Two-electron density-matrix bounds for [1.1.1]propellane (C₅H₆) with C1–H1 at 1.8 Å, (8e, 8o)

The model geometry is D3h, with these bond lengths in Å: C1–C2, C1–C4, C2–C3, C2–C5, C3–C4, C4–C5 1.51; C2–C4 1.60; C1–H1, C1–H2, C3–H3, C3–H4, C5–H5, C5–H6 1.08. Angle: H1–C1–C2 118°. Dihedrals: C1–C2–C4–C3 −120°, H1–C1–C2–C4 about −109°. From there C1–H1 is set to 1.8 Å, the pieces moving rigidly. H is the Coulomb Hamiltonian of 8 electrons in the 8 natural orbitals of a ¹A′ CASSCF/6-31G solution, with 14 inner orbitals (11 a′, 3 a″) kept full. This finite model is defined by its integrals in double precision, and its lower bounds say nothing about the continuum.

Orbitals (Cs labels; main atomic weights):
1 (a′): σ(C4–C5, C2–C5); C2/C4 2p 42%, C5 2p 35%
2 (a″): σ(C4–C5, C2–C5); C5 2p 49%, C2/C4 2p 39%
3 (a′): σ(C2–C4); C2/C4 2p 71%, C2/C4 2s 24%
4 (a′): σ(C1–H1); H1 1s 48%, C1 2p 39%
5 (a′): σ*(C1–H1); H1 1s 50%, C1 2p 37%
6 (a″): mixed; C2/C4 2p 73%, C1/C3 2p 12%
7 (a″): σ*(C–C); C2/C4 2p 48%, C5 2p 38%
8 (a′): σ*(C4–C5, C2–C5); C2/C4 2p 36%, C5 2p 29%, C5 2s 23%

The determinant Φ with occupations |22220000⟩ lies at −192.4372 hartree. E is H's lowest singlet eigenvalue, in millihartree (mEh) from there, and −E will be called the correlation energy. How closely does each positivity condition bound E, and what does it forbid?

Energy bounds are rounded outwards (lower ones down, upper ones up). The gaps and percentages that follow come from the printed numbers, and are rounded down where marked ≥.

⟨H⟩ is linear in the one- and two-electron density matrices (the moments), so its minimum under conditions that every state obeys is a lower bound, here certified in interval arithmetic. The minimizing moments are called the optimum. With annihilators a, occupations n = a†a and their total N, ⟨B†B⟩ ≥ 0 for any linear combination B of monomials aa (D), a†a† (Q) or a†a (G). For aaa (T1) or a†aa (T2), the three-electron terms cancel in ⟨B†B + BB†⟩ ≥ 0. The moments are spin-invariant, and obey the sum rules ⟨X(N − 8)⟩ = ⟨XS_z⟩ = 0 for X = 1 or a†a. So the 8 electrons form 10 singlet and 18 triplet pairs, as do the 8 holes. The 583 distinct moments fill blocks of these sizes.
operators | A′ | A″
D, Q, spin 0 | 21 | 15
D, Q, spin 1 | 13 | 15
G, spin 0 | 34 | 30
G, spin 1 | 34 | 30
T1, spin 1/2 | 85 | 83
T1, spin 3/2 | 25 | 31
T2, spin 1/2 | 260 | 252
T2, spin 3/2 | 110 | 114

H couples Φ by V = 164 mEh to a function with occupations |22202000⟩ that lies Δ = 571 above it, so those two alone reach about Δ/2 − √(V² + Δ²/4) = −44. Full CI (900 ¹A′ functions) gives a state Ψ with the leading weights |22220000⟩ 0.862, |22202000⟩ 0.060, |22020200⟩ 0.036, |11220011⟩ 0.0055, |20220020⟩ 0.0041, |21120101⟩ 0.0041 and occupations 1.979, 1.968, 1.901, 1.862, 0.137, 0.105, 0.025, 0.022. Ψ proves E ≤ −135.895 and is numerically exact, so a lower bound's gap to that is its own slack. Among cheaper upper bounds, CISD (81 functions) gives −124.5, CISDT (289 functions) gives −125.1 and CISDTQ (611 functions) gives −135.56.

In the ladder, Pauli caps each spin orbital at one electron. An eigenvalue is the least value of a condition's mean square over B with coefficients of norm 1, and the last column has those below −10⁻⁵ of the next two conditions, at each optimum.
conditions | E ≥ | gap | gap over −E | seconds | eigenvalues
D | −2969 | 2833.105 | 2085% | 0.1 | Q −3.0, G −12
D+Pauli | −2256 | 2120.105 | 1560% | 0.09 | Q −1.0, G −4.6
DQ | −569 | 433.105 | 319% | 0.1 | G −1.7, T1 −0.50
DG | −146.49 | 10.595 | 7.8% | 0.2 | Q −0.054, T1 −0.052
DQG | −144.08 | 8.185 | 6.0% | 0.3 | T1 −0.0078, T2 −0.014
DQG+T1 | −138.31 | 2.415 | 1.8% | 0.6 | T2 −0.0042
DQG+T2 | −136.250 | 0.355 | 0.26% | 4.3 | T1 −0.00001
DQG+T1+T2 | −136.249 | 0.354 | 0.26% | 4.9 | –

D alone lets orbital 1 [σ(C4–C5, C2–C5)] hold 3.90 electrons, and Pauli closes 25% of the D gap.

The D+Pauli optimum violates Q, for example on orbital 4 [σ(C1–H1)]. For B = a†₄↑a†₄↓, B†B = (1−n₄↑)(1−n₄↓) = 1 − n₄↑ − n₄↓ + n₄↑n₄↓ has the mean 0.065 in Ψ, but −0.930 in that optimum. In all, Q closes 80% of the D+Pauli gap. Imposing this inequality alone gives E ≥ −2110, or 8.7% of the gain from Q.

The DQ optimum violates G, for example on orbitals 2 [σ(C4–C5, C2–C5)], 4 [σ(C1–H1)], 5 [σ*(C1–H1)] and 7 [σ*(C–C)]. Take B₁ = a†₄↑a₂↓ and B₂ = a†₅↑a₇↓.
rounded mean of | Ψ | DQ
B₁†B₁ = n₂↓(1−n₄↑) = n₂↓ − n₂↓n₄↑ | 0.068 | 0.297
B₂†B₂ = (1−n₅↑)n₇↓ = n₇↓ − n₅↑n₇↓ | 0.012 | 0.031
B₁†B₂ = a†₂↓a₄↑a†₅↑a₇↓ = a†₂↓a†₅↑a₇↓a₄↑ | −0.002 | 0.396
In the last column the cross term's size exceeds the Cauchy–Schwarz limit √(0.297×0.031) = 0.096. For B = B₁ − B₂, ⟨B†B⟩ = 0.297 + 0.031 − 2×0.396 = −0.464, against 0.084 in Ψ. In all, G closes 98% of the DQ gap. Imposing this 2×2 block alone gives E ≥ −558, or 2.6% of the gain from G. All of G on these 4 orbitals gives E ≥ −484, or 20% of that gain.

The DG optimum violates Q, for example on orbitals 2 [σ(C4–C5, C2–C5)], 4 [σ(C1–H1)] and 5 [σ*(C1–H1)]. Take B₁ = a†₂↑a†₂↓ and B₂ = a†₄↑a†₅↓.
rounded mean of | Ψ | DG
B₁†B₁ = (1−n₂↑)(1−n₂↓) = 1 − n₂↑ − n₂↓ + n₂↑n₂↓ | 0.009 | 0.012
B₂†B₂ = (1−n₄↑)(1−n₅↓) = 1 − n₄↑ − n₅↓ + n₄↑n₅↓ | 0.003 | 0.002
B₁†B₂ = a₂↓a₂↑a†₄↑a†₅↓ = a†₄↑a†₅↓a₂↓a₂↑ | 0.000 | 0.017
In the last column the cross term's size exceeds the Cauchy–Schwarz limit √(0.012×0.002) = 0.005. For B = B₁ − B₂, ⟨B†B⟩ = 0.012 + 0.002 − 2×0.017 = −0.020, against 0.012 in Ψ. In all, Q closes 23% of the DG gap. Imposing this 2×2 block alone gains next to nothing. All of Q on these 3 orbitals gives E ≥ −146.44, or 2.1% of the gain from Q.

The DQG optimum violates T1, for example on orbitals 3 [σ(C2–C4)], 4 [σ(C1–H1)] and 5 [σ*(C1–H1)]. For B = a₅↑a₄↑a₃↑ (braces are anticommutators), {B†, B} = n₃↑n₄↑n₅↑ + (1−n₃↑)(1−n₄↑)(1−n₅↑) = 1 − n₃↑ − n₄↑ − n₅↑ + n₃↑n₄↑ + n₃↑n₅↑ + n₄↑n₅↑ has the rounded mean 0.000 in Ψ, but −0.002 in that optimum. In all, T1 closes 70% of the DQG gap. Imposing this inequality alone gives E ≥ −143.94, or 2.4% of the gain from T1. All of T1 on these 3 orbitals gives E ≥ −143.94, or 2.4% of that gain.

The DQG optimum violates T2, for example on orbitals 1 [σ(C4–C5, C2–C5)], 3 [σ(C2–C4)], 4 [σ(C1–H1)] and 8 [σ*(C4–C5, C2–C5)]. Take B₁ = a†₃↓a₈↓a₁↑ and B₂ = a†₄↓a₈↓a₁↑.
rounded mean of | Ψ | DQG
{B₁†, B₁} = n₁↑(1−n₃↓)n₈↓ + (1−n₁↑)n₃↓(1−n₈↓) = n₃↓ − n₁↑n₃↓ + n₁↑n₈↓ − n₃↓n₈↓ | 0.0058 | −0.0001
{B₂†, B₂} = n₁↑(1−n₄↓)n₈↓ + (1−n₁↑)n₄↓(1−n₈↓) | 0.0060 | −0.0007
{B₁†, B₂} = −[n₁↑n₈↓ − (1−n₁↑)(1−n₈↓)]a†₄↓a₃↓ = (1 − n₁↑ − n₈↓)a†₄↓a₃↓ | −0.0001 | −0.0020
The last column's −0.0007 for B₂ is already impossible, and the cross term makes it worse. For B = B₁ + B₂, ⟨B†B + BB†⟩ = −0.0001 − 0.0007 − 2×0.0020 = −0.0048, against 0.0116 in Ψ. In all, T2 closes 96% of the DQG gap. Imposing this 2×2 block alone gives E ≥ −144.06, or 0.3% of the gain from T2. All of T2 on these 4 orbitals gives E ≥ −143.91, or 2.2% of that gain.

The DQG+T1 optimum violates T2, for example on orbitals 3 [σ(C2–C4)], 4 [σ(C1–H1)], 5 [σ*(C1–H1)] and 6 [mixed]. Take B₁ = a†₃↓a₆↑a₅↑, B₂ = a†₆↓a₅↑a₃↑ and B₃ = a†₆↓a₅↑a₄↑.
rounded mean of | Ψ | DQG+T1
{B₁†, B₁} = (1−n₃↓)n₅↑n₆↑ + n₃↓(1−n₅↑)(1−n₆↑) = n₃↓ − n₃↓n₅↑ − n₃↓n₆↑ + n₅↑n₆↑ | 0.88128 | 0.87867
{B₂†, B₂} = n₃↑n₅↑(1−n₆↓) + (1−n₃↑)(1−n₅↑)n₆↓ | 0.10295 | 0.10526
{B₃†, B₃} = n₄↑n₅↑(1−n₆↓) + (1−n₄↑)(1−n₅↑)n₆↓ | 0.00388 | 0.00387
{B₁†, B₂} = [n₅↑ + (1−n₅↑)]a†₆↑a†₆↓a₃↓a₃↑ = a†₆↑a†₆↓a₃↓a₃↑ | −0.19417 | −0.19713
{B₁†, B₃} = −[n₅↑ + (1−n₅↑)]a†₆↑a†₆↓a₄↑a₃↓ = −a†₆↑a†₆↓a₄↑a₃↓ | −0.04397 | −0.04555
{B₂†, B₃} = [n₅↑(1−n₆↓) − (1−n₅↑)n₆↓]a†₃↑a₄↑ = (n₅↑ − n₆↓)a†₃↑a₄↑ | 0.01949 | 0.01996
For B = B₁ − 7B₂ + 47B₃, the last column gives ⟨B†B + BB†⟩ = 0.87867 + 49×0.10526 + 2209×0.00387 + 14×0.19713 − 94×0.04555 − 658×0.01996 = −0.07032, against 0.25753 in Ψ. In all, T2 closes 85% of the DQG+T1 gap. Imposing this 3×3 block alone gains next to nothing. All of T2 on these 4 orbitals gains next to nothing.

The optima's moments, here and above, are uncertified. In this selection, n with no arrow counts both spins, and S is an orbital's spin.
rounded mean of | Ψ | DQG+T1+T2 | DQG+T1 | DQG | DQ
n₁ | 1.979 | 1.979 | 1.978 | 1.976 | 1.482
n₂ | 1.968 | 1.968 | 1.966 | 1.963 | 1.435
n₃ | 1.901 | 1.901 | 1.898 | 1.894 | 1.486
n₄ | 1.862 | 1.862 | 1.860 | 1.860 | 1.017
n₅ | 0.137 | 0.137 | 0.138 | 0.139 | 1.000
n₆ | 0.105 | 0.106 | 0.110 | 0.112 | 0.511
n₇ | 0.025 | 0.026 | 0.027 | 0.032 | 0.544
n₈ | 0.022 | 0.022 | 0.023 | 0.025 | 0.525
a†₅↑a†₅↓a₄↓a₄↑ | −0.245 | −0.245 | −0.246 | −0.246 | −0.001
a†₆↑a†₆↓a₃↓a₃↑ | −0.194 | −0.194 | −0.197 | −0.199 | −0.472
a†₇↑a†₇↓a₂↓a₂↑ | −0.068 | −0.069 | −0.071 | −0.088 | −0.106
S₃·S₄ | −0.005 | −0.006 | −0.006 | −0.006 | −0.033
S₁·S₂ | −0.005 | −0.005 | −0.005 | −0.002 | 0.023

So −136.249 ≤ E ≤ −135.895. CISD provably holds at least 124.5/144.08 ≥ 86.4% of the correlation energy by DQG, and 124.5/136.249 ≥ 91.3% by DQG+T1+T2.